Ground state of a quantum graph with two independent loops and seven Dirichlet ends

The wires are AB, BC, CD, DE, EF, EG, FJ, GH, GI, GJ, HI, BO, CO, DO, FO, HO, IO, JO of length 1. On each, the Hamiltonian is −d²/dx². At an end marked O, ψ = 0. At the vertices A to J, ψ is continuous and its outgoing slopes add up to zero. Bound the lowest level λ₁.

Bounds are rounded outwards (lower ones down, upper ones up), and the tabulated energies are rounded up. Gaps come from the printed bounds.

The total length is 18, and cutting AB would isolate a part from O, so rearrangement onto an interval with one free end gives λ₁ ≥ π²/1296 ≥ 0.00761.

The torsion function w solves −w″ = 1. Its vertex values, named after the vertices, obey Σ(own − neighbour's)/ℓ = Σℓ/2, summed over a vertex's wires, of lengths ℓ:

2A − 2B = 1
−2A + 6B − 2C = 3
−2B + 6C − 2D = 3
−2C + 6D − 2E = 3
−2D + 6E − 2F − 2G = 3
−2E + 6F − 2J = 3
−E + 4G − H − I − J = 2
−2G + 6H − 2I = 3
−2G − 2H + 6I = 3
−2F − 2G + 6J = 3

So (A, B, C, D, E, F, G, H, I, J) = (1158, 918, 876, 990, 1374, 1046, 1366, 1043, 1043, 1044)/480.

wire | ℓ | w, with x from the first end | maximum | ∫w | ∫w²
AB | 1 | 193/80 − x²/2 | 2.413 at A | 2.246 | 5.0660
BC | 1 | 153/80 + 33x/80 − x²/2 | 1.998 at x = 33/80 | 1.952 | 3.8127
CD | 1 | 73/40 + 59x/80 − x²/2 | 2.097 at x = 59/80 | 2.027 | 4.1152
DE | 1 | 33/16 + 13x/10 − x²/2 | 2.863 at E | 2.546 | 6.5360
EF | 1 | 229/80 − 11x/60 − x²/2 | 2.863 at E | 125/48 | 6.8220
EG | 1 | 229/80 + 29x/60 − x²/2 | 2.979 at x = 29/60 | 47/16 | 8.6303
FJ | 1 | 523/240 + 119x/240 − x²/2 | 2.302 at x = 119/240 | 2.260 | 5.1109
GH | 1 | 683/240 − 83x/480 − x²/2 | 2.846 at G | 2.593 | 6.7613
GI | 1 | 683/240 − 83x/480 − x²/2 | 2.846 at G | 2.593 | 6.7613
GJ | 1 | 683/240 − 41x/240 − x²/2 | 2.846 at G | 83/32 | 6.7664
HI | 1 | 1043/480 + x/2 − x²/2 | 2.298 at x = 1/2 | 2.256 | 5.0921
BO | 1 | 153/80 − 113x/80 − x²/2 | 1.913 at B | 1.040 | 1.3869
CO | 1 | 73/40 − 53x/40 − x²/2 | 73/40 at C | 0.996 | 1.2706
DO | 1 | 33/16 − 25x/16 − x²/2 | 33/16 at D | 1.115 | 1.5982
FO | 1 | 523/240 − 403x/240 − x²/2 | 2.179 at F | 1.173 | 1.7729
HO | 1 | 1043/480 − 803x/480 − x²/2 | 2.173 at H | 1.170 | 1.7633
IO | 1 | 1043/480 − 803x/480 − x²/2 | 2.173 at I | 1.170 | 1.7633
JO | 1 | 87/40 − 67x/40 − x²/2 | 87/40 at J | 1.171 | 1.7665

For a positive function, the least value of −w″/w is a lower bound (Barta), so λ₁ ≥ 1/max w ≥ 0.3356. As a trial state, w gives λ₁ ≤ ∫w/∫w² ≈ 34.44/76.80, at most 0.4485.

Grounding one more vertex (ψ = 0 there) gives a lowest level of at most λ₂. The new torsion function peaks at 2.933 for A, 2.884 for B, 2.754 for C, 2.434 for D, 57/26 for E, 2.328 for F, 2.303 for G, 2.371 for H, 2.371 for I and 2.355 for J. With E grounded it has A = 57/26, B = 22/13, C = 18/13, D = 25/26, F = 20/21, G = 34/21, H = 131/84, I = 131/84, J = 19/14 and peaks at A, so Barta gives λ₂ ≥ 0.456.

With more digits, the energy of w is 34.4417/76.7955 ≈ 0.44849, and its variance is 18/76.7955 − 0.44849² ≈ 0.03325. Temple's bound is 0.44849 − 0.03325/(0.456 − 0.44849), which leaves nothing. Each further step solves −v″ = w and replaces w by v. The table gives its energy and variance, and Temple's bound both with λ₂ ≥ 0.456 and with λ₂ ≥ 0.656, which an exact count of levels proves.

step | upper | variance | lower, with 0.456 | with 0.656 | smaller gap/upper | time so far
1 | 0.4485 | 0.03325 | no bound | 0.2882 | 36% | <1 ms
2 | 0.440774 | 0.000814 | 0.3873 | 0.4369 | 0.88% | 3 ms
3 | 0.4392 | 0.000284 | 0.4222 | 0.4378 | 0.32% | 6 ms
4 | 0.438401 | 0.00012478 | 0.43131 | 0.43782 | 0.13% | 8 ms

With the bound on λ₂ at 1.50 times the last energy, this converges slowly. On a wire of length ℓ, a solution of energy k² is fixed by its end values, which allows an exact count. The number of levels below k² is Σ⌊kℓ/π⌋ plus the number of negative Gaussian pivots of the vertex matrix with diagonal Σ cot kℓ and off-diagonals −1/sin kℓ.

Here every kℓ is below π, so only the pivots count.

k | pivots, A to J | count
0.6616 | 1.28, 1.79, 2.37, 2.74, 2.88, 2.93, 3.93, 3.18, 1.51, 0.0025 | 0
0.6617 | 1.28, 1.79, 2.37, 2.74, 2.88, 2.93, 3.93, 3.18, 1.51, −0.00035 | 1

The count alone gives 0.43771 ≤ λ₁ ≤ 0.43785. The iteration's best lower bound is sharper, so in all 0.43782 ≤ λ₁ ≤ 0.43785.